Lowest level of a polyomino of 14 squares with free and hard walls

A B · · · ·
C D · E F ·
G H I J K L
M N · · · ·

In the union of these 14 unit squares, a particle has the energy ∫|∇ψ|² + ∮αψ², so that ∂ψ/∂n + αψ = 0 on the boundary. Here α = ∞ (hard, ψ = 0) along the top of EF; and α = 0 (free, or Neumann) on every other wall. Bound the lowest eigenvalue λ, in the continuum. How does λ respond to a change of one wall?

Bounds are rounded outwards (lower ones down, upper ones up). Gaps come from the printed bounds.

Along a straight run of squares, the energy per unit probability is at least the lowest level of an interval with the same length and end coefficients.

direction | runs | length | α at the ends | level ≥
along x | AB, CD, EF, MN | 2 | 0, 0 | 0
along x | GHIJKL | 6 | 0, 0 | 0
along y | ACGM, BDHN | 4 | 0, 0 | 0
along y | EJ, FK | 2 | 0, ∞ | 0.6168
along y | I, L | 1 | 0, 0 | 0

No square's two runs are cheaper than A's, so slicing gives only λ ≥ 0.

From above, try a piecewise bilinear ψ with these corner values:

19 19 19  ·  ·  ·  ·
19 18 18  0  0  0  ·
18 18 15  7  3  3  3
18 17 15  9  5  3  3
18 17 17  ·  ·  ·  ·

Summed over A to N, ∫|∇ψ|² = (4 + 6 + 4 + 36 + 190 + 54 + 4 + 40 + 304 + 120 + 16 + 0 + 6 + 16)/6 = 400/3 and ∫ψ² = (12658 + 12324 + 11992 + 10728 + 316 + 108 + 11344 + 9526 + 4912 + 1356 + 448 + 324 + 11028 + 9808)/36 = 24218/9. So λ ≤ 600/12109 ≤ 0.04955.

Hersch's method gives each shared edge its own number p, and adds p∫ψ² over that edge to the energy on one side and −p∫ψ² on the other, which changes nothing in total. Each square then separates into intervals with these Robin coefficients at their ends (α at walls), and λ is at least the lowest square's level. The table gives each interval's two coefficients and its ground state, with rounded constants and coordinates measured within the square, and adds up the exact levels, each rounded down.

square | x ends: ground state | y ends: ground state | level ≥
A | (0, 0.007): cos(0.0836x) | (0.034, 0): cos(0.183(1−y)) | 0.0069 + 0.0336 = 0.0405
B | (−0.007, 0): cosh(0.0838(1−x)) | (0.049, 0): cos(0.220(1−y)) | −0.0071 + 0.0482 = 0.0411
C | (0, 0.049): cos(0.220x) | (0.028, −0.034): cosh(0.0835y + 0.35) | 0.0482 − 0.0070 = 0.0412
D | (−0.049, 0): cosh(0.223(1−x)) | (0.15, −0.049): cos(0.301y − 0.46) | −0.0499 + 0.0905 = 0.0406
E | (0, 0.49): cos(0.648x) | (−1.123, ∞): sinh(0.615(1−y)) | 0.4194 − 0.3783 = 0.0411
F | (−0.49, 0): cosh(0.763(1−x)) | (−0.783, ∞): sin(0.790(1−y)) | −0.5815 + 0.6234 = 0.0419
G | (0, 0.055): cos(0.232x) | (0.015, −0.028): cosh(0.116y + 0.13) | 0.0540 − 0.0135 = 0.0405
H | (−0.055, 0.413): cos(0.547x + 0.10) | (−0.102, −0.15): cosh(0.508y − 0.20) | 0.2988 − 0.2581 = 0.0407
I | (−0.413, 0.784): sin(0.205(1−x) + 0.26) | (0, 0): 1 | 0.0419
J | (−0.784, 0.459): cosh(0.874(1−x) + 0.58) | (0, 1.123): cos(0.897y) | −0.7637 + 0.8043 = 0.0406
K | (−0.459, −0.042): cosh(0.758(1−x) − 0.055) | (0, 0.783): cos(0.784y) | −0.5742 + 0.6153 = 0.0411
L | (0.042, 0): cos(0.204(1−x)) | (0, 0): 1 | 0.0414
M | (0, 0.057): cos(0.237x) | (0, −0.015): cosh(0.123y) | 0.0559 − 0.0151 = 0.0408
N | (−0.057, 0): cosh(0.241(1−x)) | (0, 0.102): cos(0.314y) | −0.0581 + 0.0986 = 0.0405

Hence λ ≥ 0.0405, set by A, G and N. Subdividing tightens this. Each row below uses the optimal p on its grid for the lower bound, and Rayleigh–Ritz with piecewise biquadratic functions for the upper one. Graded parts grow as 1:3:5:… from both ends.

parts per side | numbers p | functions | lower | upper | gap/upper | time
1 | 17 | 74 | 0.0408 | 0.0445 | 8.3% | 9 ms
2 equal | 90 | 260 | 0.0423 | 0.0440 | 3.9% | 20 ms
4 graded | 404 | 968 | 0.04323 | 0.04368 | 1.0% | 50 ms
8 graded | 1704 | 3728 | 0.04351 | 0.04363 | 0.28% | 0.2 s
16 graded | 6992 | 14624 | 0.043590 | 0.043621 | 0.071% | 0.9 s

With a single wall changed, the same two methods give these enclosures of λ, for six of the twelve walls.

wall | α | lower | upper
bottom of IJKL | 0 → ∞ | 0.1306 | 0.1351
left of ACGM | 0 → ∞ | 0.4033 | 0.4036
left of E | 0 → ∞ | 0.0543 | 0.0556
top of AB | 0 → ∞ | 0.1945 | 0.1947
top of I | 0 → ∞ | 0.1367 | 0.1430
right of BD | 0 → ∞ | 0.2882 | 0.2938